One electron in H₅⁴⁺, with neighbouring nuclei 1.65 bohr apart

Nuclei of charges 1, 1, 1, 1 and 1 are fixed at the two apices and then the waist of a triangular bipyramid with all edges 1.65 bohr. In atomic units and in the continuum, an electron has h = −∇²/2 − Σ Zₖ/rₖ. Bound its lowest level E.

Final and intermediate bounds are rounded outwards (lower ones down, upper ones up), with their coefficients and those of P rounded in the safe direction and distances between nuclei down. Gaps come from the printed bounds.

1. The united atom. With kinetic shares 1/5, 1/5, 1/5, 1/5, 1/5, h is an average of atoms of charge 5, so E ≥ −5²/2 = −12.5.

2. One function on each nucleus. With K = (κ² − ∇²)/2, each 1/rₖ is K/κ on e^(−κrₖ) and at most K/(2κ) on its K-orthogonal complement (Coulomb Sturmians). In K's inner product their normalized overlap is S = (1 + κd)e^(−κd) at distance d. So h's nth level is at least −κ²/2 if Σ Zₖ + λₙ ≤ 2κ, where λₙ is the nth largest eigenvalue of SₖₗZₗ.
At κ = 3.08, S is at most 0.0378 (d = 1.65) and 0.0024 (d = 1.65√(8/3)), and λ₁ is at most the largest row sum with the weights 0.83, 0.83, 1, 1, 1:
nuclei 1 and 2: 1 + (3·0.0378 + 0.83·0.0024)/0.83 ≤ 1.140
nuclei 3, 4 and 5: 1 + 3.66·0.0378 ≤ 1.139
As 5 + 1.140 ≤ 2·3.08, E ≥ −3.08²/2 ≥ −4.744.

3. Sharing between pairs of nuclei. Take a charge 1 from each end of 1–2 and a charge 1/2 from each end of 3–4, 3–5, 4–5, and share the kinetic energy in proportion to charge. That makes h an average of diatomics h′ with charges 5/2 and 5/2. Rounding a length down only lowers the lowest level of h′ (Lieb and Simon). Let R be a diatomic's length, and r₁ and r₂ the distances to its ends. Put ξ = (r₁ + r₂)/R, η = (r₂ − r₁)/R, x = η² and ψ = (ξ + c)^σ·e^(−pξ)P(x), with σ = 5R/(2p) − 1. Then h′ψ/ψ + 2p²/R² = (GP/P − f)/(2r₁r₂), where y = 1/(ξ + c),
f = σ[2pc + σ + 1 − 2(p(c² − 1) + cσ)y + (σ − 1)(c² − 1)y²] and GP = (1 − x)(p²P − 2P′ − 4xP″) + 4xP′.
By Barta's inequality, P > 0 and GP ≥ P·max f prove that h′ is at least −2p²/R². P comes from the power series, and a polynomial is nonnegative on [0, 1] if its coefficients' running sums are.
R = 2.69, p = 3.86: σ = 13.45/7.72 − 1 ≈ 0.74223, and c = 0.9 gives f ≤ 6.451 + 0.098y + 0.037y² ≤ 6.513 for 0 < y ≤ 1/1.9. P = 1 + 4.193x + 3.785x² + 1.499x³ + 0.341x⁴ has GP − 6.513P = 0.0006 + 0.0034138x − 0.0007418x² + 0.0385274x³ + 5.0773302x⁴ − 5.0807636x⁵, with running sums 0.0006, 0.0040138, 0.003272, 0.0417994, 5.1191296, 0.038366. So h′ ≥ −2·3.86²/2.69² ≥ −4.119.
R = 1.65, p = 2.59: σ = 8.25/5.18 − 1 ≈ 0.59266, and c = 0.896 gives f ≤ 3.695 − 0.024y + 0.048y² ≤ 3.696 for 0 < y ≤ 1/1.896. P = 1 + 1.506x + 0.572x² + 0.102x³ has GP − 3.696P = 0.0001 + 0.0001226x + 0.0005226x² + 0.754201x³ − 0.6842262x⁴, with running sums 0.0001, 0.0002226, 0.0007452, 0.7549462, 0.07072. So h′ ≥ −2·2.59²/1.65² ≥ −4.928.
Hence E ≥ −0.4·4.119 − 0.6·4.928 ≥ −4.605.

4. A trial state. Put (3 + 3s + s²)e^(−s) at the centre of charge, with s = 2.4r. Its kinetic energy is (3/22)·2.4², and its potential is 2.4·v(s), with v = 1/s − (1/s + 148/99 + 98s/99 + 4s²/11 + 2s³/27 + 2s⁴/297)e^(−2s).
Charge 3 at distance 1.65√(1/3): s ≤ 2.2864 and v ≥ 0.36335.
Charge 2 at distance 1.65√(2/3): s ≤ 3.2334 and v ≥ 0.29054.
So E ≤ (3/22)·2.4² − 2.4·(3·0.36335 + 2·0.29054) ≤ −3.225.

Result: −4.605 ≤ E ≤ −3.225. Relative to the trial state's total binding, 3.225, the gaps are 288% (united atom), 47.1% (Sturmians) and 42.8% (pairs of nuclei). A Gaussian basis gives −3.311 (uncertified), 1.294 above the lower bound and 0.086 below the upper. The nuclei repel by 9/1.65 + 1/(1.65√(8/3)) ≥ 5.825, so the total is at least 1.22, above the −1/2 of separated nuclei.

Second case. Nuclei of charges 1, 1, 1, 1 and 1 are fixed at the two apices and then the waist of a triangular bipyramid with all edges 2 bohr.

1. The united atom. As in the last case.

2. One function on each nucleus.
At κ = 3.04, S is at most 0.0163 (d = 2) and 0.0006 (d = 2√(8/3)), and λ₁ is at most the largest row sum with the weights 0.83, 0.83, 1, 1, 1:
nuclei 1 and 2: 1 + (3·0.0163 + 0.83·0.0006)/0.83 ≤ 1.060
nuclei 3, 4 and 5: 1 + 3.66·0.0163 ≤ 1.060
As 5 + 1.060 ≤ 2·3.04, E ≥ −3.04²/2 ≥ −4.621.

3. Sharing between pairs of nuclei. Take a charge 1 from each end of 1–2 and a charge 1/2 from each end of 3–4, 3–5, 4–5, and share the kinetic energy in proportion to charge. That makes h an average of diatomics h′ with charges 5/2 and 5/2. Rounding a length down only lowers the lowest level of h′ (Lieb and Simon).
R = 3.26, p = 4.57: σ = 16.3/9.14 − 1 ≈ 0.78337, and c = 0.9 gives f ≤ 7.842 + 0.256y + 0.033y² ≤ 7.986 for 0 < y ≤ 1/1.9. P = 1 + 6.44x + 8.4x² + 4.72x³ + 1.49x⁴ + 0.31x⁵ has GP − 7.986P = 0.0189 + 0.024016x + 0.252004x² + 0.249648x³ + 0.022633x⁴ + 6.980158x⁵ − 6.474319x⁶, with running sums 0.0189, 0.042916, 0.29492, 0.544568, 0.567201, 7.547359, 1.07304. So h′ ≥ −2·4.57²/3.26² ≥ −3.931.
R = 2, p = 3.02: σ = 10/6.04 − 1 ≈ 0.65563, and c = 0.9 gives f ≤ 4.650 − 0.021y + 0.043y² ≤ 4.651 for 0 < y ≤ 1/1.9. P = 1 + 2.234x + 1.189x² + 0.29x³ has GP − 4.651P = 0.0014 + 0.0002396x + 0.019143x² + 2.6319704x³ − 2.644916x⁴, with running sums 0.0014, 0.0016396, 0.0207826, 2.652753, 0.007837. So h′ ≥ −2·3.02²/2² ≥ −4.561.
Hence E ≥ −0.4·3.931 − 0.6·4.561 = −4.309.

4. A trial state. Put (3 + 3s + s²)e^(−s) at the centre of charge, with s = 2.1r. Its kinetic energy is (3/22)·2.1², and its potential is 2.1·v(s), with v = 1/s − (1/s + 148/99 + 98s/99 + 4s²/11 + 2s³/27 + 2s⁴/297)e^(−2s).
Charge 3 at distance 2√(1/3): s ≤ 2.4249 and v ≥ 0.35182.
Charge 2 at distance 2√(2/3): s ≤ 3.4293 and v ≥ 0.27755.
So E ≤ (3/22)·2.1² − 2.1·(3·0.35182 + 2·0.27755) ≤ −2.780.

Result: −4.309 ≤ E ≤ −2.780. Relative to the trial state's total binding, 2.780, the gaps are 350% (united atom), 66.2% (Sturmians) and 55.0% (pairs of nuclei). A Gaussian basis gives −2.868 (uncertified). The nuclei repel by 9/2 + 1/(2√(8/3)) ≥ 4.806, so the total is at least 0.497, above the −1/2 of separated nuclei.

Third case. Nuclei of charges 1, 1, 1, 1 and 1 are fixed at the two apices and then the waist of a triangular bipyramid with all edges 3 bohr.

1. The united atom. As in the last case.

2. One function on each nucleus.
At κ = 3.01, S is at most 0.0013 (d = 3) and 0.0001 (d = 3√(8/3)), and λ₁ is at most the largest row sum with the weights 0.82, 0.82, 1, 1, 1:
nuclei 1 and 2: 1 + (3·0.0013 + 0.82·0.0001)/0.82 ≤ 1.005
nuclei 3, 4 and 5: 1 + 3.64·0.0013 ≤ 1.005
As 5 + 1.005 ≤ 2·3.01, E ≥ −3.01²/2 ≥ −4.531.

3. A ball around each nucleus. For any vector field F, −∇² ≥ div F − F². Take F outward, of size Z(1 − x²) with x = r/a, in disjoint balls of radius a, and zero outside. In a ball that leaves the potential −W, with W ≤ Z²(1 − x²)²/2 + 2Zx/a + Σ Zₖ/(dₖ − ax), summed over the other nuclei at distances dₖ. That sum is convex, so it lies below its chord. The resulting quartic is convex for x ≥ 0.6, and below that x² − x⁴/2 ≥ 0.82x². Outside the balls the attraction is harmonic, so it peaks on a surface, where it's below W. Hence E ≥ −max W.
Nuclei 1 and 2, a = 1.5: the chord runs from 3/3 + 1/4.898 ≤ 1.205 to 3/1.5 + 1/3.398 ≤ 2.295, so
W ≤ 1.705 + 2.424x − x² + x⁴/2 ≤ max(1.705 + 0.6·2.424 − 0.36·0.82, 3.629) = 3.629.
Nuclei 3, 4 and 5, a = 1.5: the chord runs from 4/3 ≤ 1.334 to 4/1.5 ≤ 2.667, so
W ≤ 1.834 + 2.667x − x² + x⁴/2 ≤ max(1.834 + 0.6·2.667 − 0.36·0.82, 4.001) = 4.001.
So E ≥ −4.001.

4. A trial state. Put (3 + 3s + s²)e^(−s) at the centre of charge, with s = 1.6r. Its kinetic energy is (3/22)·1.6², and its potential is 1.6·v(s), with v = 1/s − (1/s + 148/99 + 98s/99 + 4s²/11 + 2s³/27 + 2s⁴/297)e^(−2s).
Charge 3 at distance 3√(1/3): s ≤ 2.7713 and v ≥ 0.32416.
Charge 2 at distance 3√(2/3): s ≤ 3.9192 and v ≥ 0.24834.
So E ≤ (3/22)·1.6² − 1.6·(3·0.32416 + 2·0.24834) ≤ −2.001.

Result: −4.001 ≤ E ≤ −2.001. Relative to the trial state's total binding, 2.001, the gaps are 525% (united atom), 126% (Sturmians) and 100.0% (balls). A Gaussian basis gives −2.092 (uncertified). The nuclei repel by 9/3 + 1/(3√(8/3)) ≥ 3.204, so the total is at least −0.797, which doesn't exclude binding below −1/2.